Gap between bands 1 and 2 in the continuum model of graphene twisted by 1.25°, with a sublattice mass

Write wave vectors in the basis of two unit moiré reciprocal vectors, the second 60° anticlockwise of the first, so that G has integer entries and K = (1/3, 1/3). In one valley and in meV, layer 1 has 375 σ·p + 30 σz with p = k + G + K, and layer 2 has 375 σ·p with p = k + G − K. Tunnelling from 2 to 1 is T = Σ (100 σ·n) exp(iq·r), over q = (−1/3, −1/3), (2/3, −1/3), (−1/3, 2/3), where n is q's direction turned anticlockwise by 90°. Number the bands in order as …, −1, 1, …, continuing from the bare cones. Bound Δ = min E₂(k) − max E₁(k).

Bounds, including those on ‖W‖ and |k| below, are rounded outwards (lower ones down, upper ones up). Percentages and bounds on Δ come from the printed numbers.

T has two off-diagonal entries, each 100 times a sum of three phases. So W, which is all of H but the kinetic term, has ‖W‖ ≤ 3×100 + 30 = 330.

H has no lowest level, so a truncated matrix A gives no bound by itself. In the window |E| < 220, and for |k| ≤ 0.578, an omitted wave keeps a margin d = 375(|G ± K| − 0.578) − 330 − 220. If every d is positive, the omitted block of H − E has an inverse between ±1/d, even while W is being switched on. So by the Schur complement, with N states kept, bands 1 and 2 lie between levels N/2 + 1 and N/2 + 2 of A − R and the same levels of A + R, where R = Σ W|p⟩⟨p|W/d over the omitted states. A bound counts only if it falls inside the window. Where a coarse search puts the edges:

states | least d | E₁ at Γ, in A | certified | E₂ at Γ, in A | certified
24 | 375(√(7/3) − 0.578) − 550 ≈ −194 | 40.96 | no bound | 135.34 | no bound
48 | 375(√(13/3) − 0.578) − 550 ≈ 14 | 40.88 | not both in the window | 135.17 | not both in the window
108 | 375(√(25/3) − 0.578) − 550 ≈ 316 | 40.905 | [40.905, 40.906] | 135.189 | [135.188, 135.189]

In A, E₁ is too low with 48 states and too high with 24 states, and E₂ is too low with 48 states and too high with 24 states. Threefold rotations leave 1/3 of the zone, a polygon with corners Γ = (0, 0), M′ = (1/2, −1/2), M = (0, 1/2), K′ = (2/3, −1/3) and K = (1/3, 1/3).

k | bare cones | E₁ | E₂
Γ | 217, 217 | [40.9, 41.0] | [135.1, 135.2]
M′ | 108, 108 | [22.3, 22.4] | [161.1, 161.2]
K | 0, 217 | [11.1, 11.2] | [185.1, 185.2]
K′ | 0, 217 | [18.6, 18.7] | [183.7, 183.8]

A is affine in k. On a triangle, the top Ritz value of A + R in the centre's states up to band 1 is convex, and so greatest at a corner. Six triangles give E₁ ≤ 66.5:

corners | top Ritz value there
Γ, M, (1/6, 1/6) | 66.5, 40.5, 30.5
Γ, (1/3, −1/6), K | 66.5, 45.3, 48.4
Γ, M′, (1/3, −1/6) | 66.2, 40.8, 32.5
(1/6, 1/6), M, K | 33.8, 31.8, 18.7
(1/3, −1/6), M′, K′ | 35.7, 32.3, 26.6
(1/3, −1/6), K′, K | 39.1, 38.7, 50.4

For E₂, add to A − R a large multiple of the projector on the centre's states up to band 1. By its rank, the least eigenvalue is still at most the level that bounds E₂. That is concave, and so least at a corner. Six triangles give E₂ ≥ 106.5:

corners | least eigenvalue there
Γ, M, (1/6, 1/6) | 106.5, 141.3, 148.5
Γ, (1/3, −1/6), K | 106.5, 132.8, 150.4
Γ, M′, (1/3, −1/6) | 106.8, 141.2, 147.2
(1/6, 1/6), M, K | 145.2, 149.9, 179.8
(1/3, −1/6), M′, K′ | 144.0, 149.7, 178.4
(1/3, −1/6), K′, K | 139.4, 165.7, 140.6

Conversely, E₁ ≥ 40.9051 at Γ and E₂ ≤ 135.1797 at about (0.008, −0.004), found by the bisection below, so Δ ≤ 94.2746. The slack is the distance to that, as a share of its size. Now bisect the worst cell repeatedly, each half keeping its parent's bound if that is better.

triangles | max E₁ ≤ | min E₂ ≥ | Δ ≥ | slack | time
6 + 6 | 66.5 | 106.5 | 40.0 | 58% | 0.2 s
24 + 24 | 43.4 | 133.8 | 90.4 | 4.1% | 1.0 s
100 + 100 | 40.9052 | 135.1775 | 94.2723 | 0.0024% | 4.7 s

So 94.2723 ≤ Δ ≤ 94.2746 meV. Discarding the cells whose bounds rule them out puts the maximum within 0.0023 of Γ and the minimum within 0.031 of (0.008, −0.004), up to symmetry.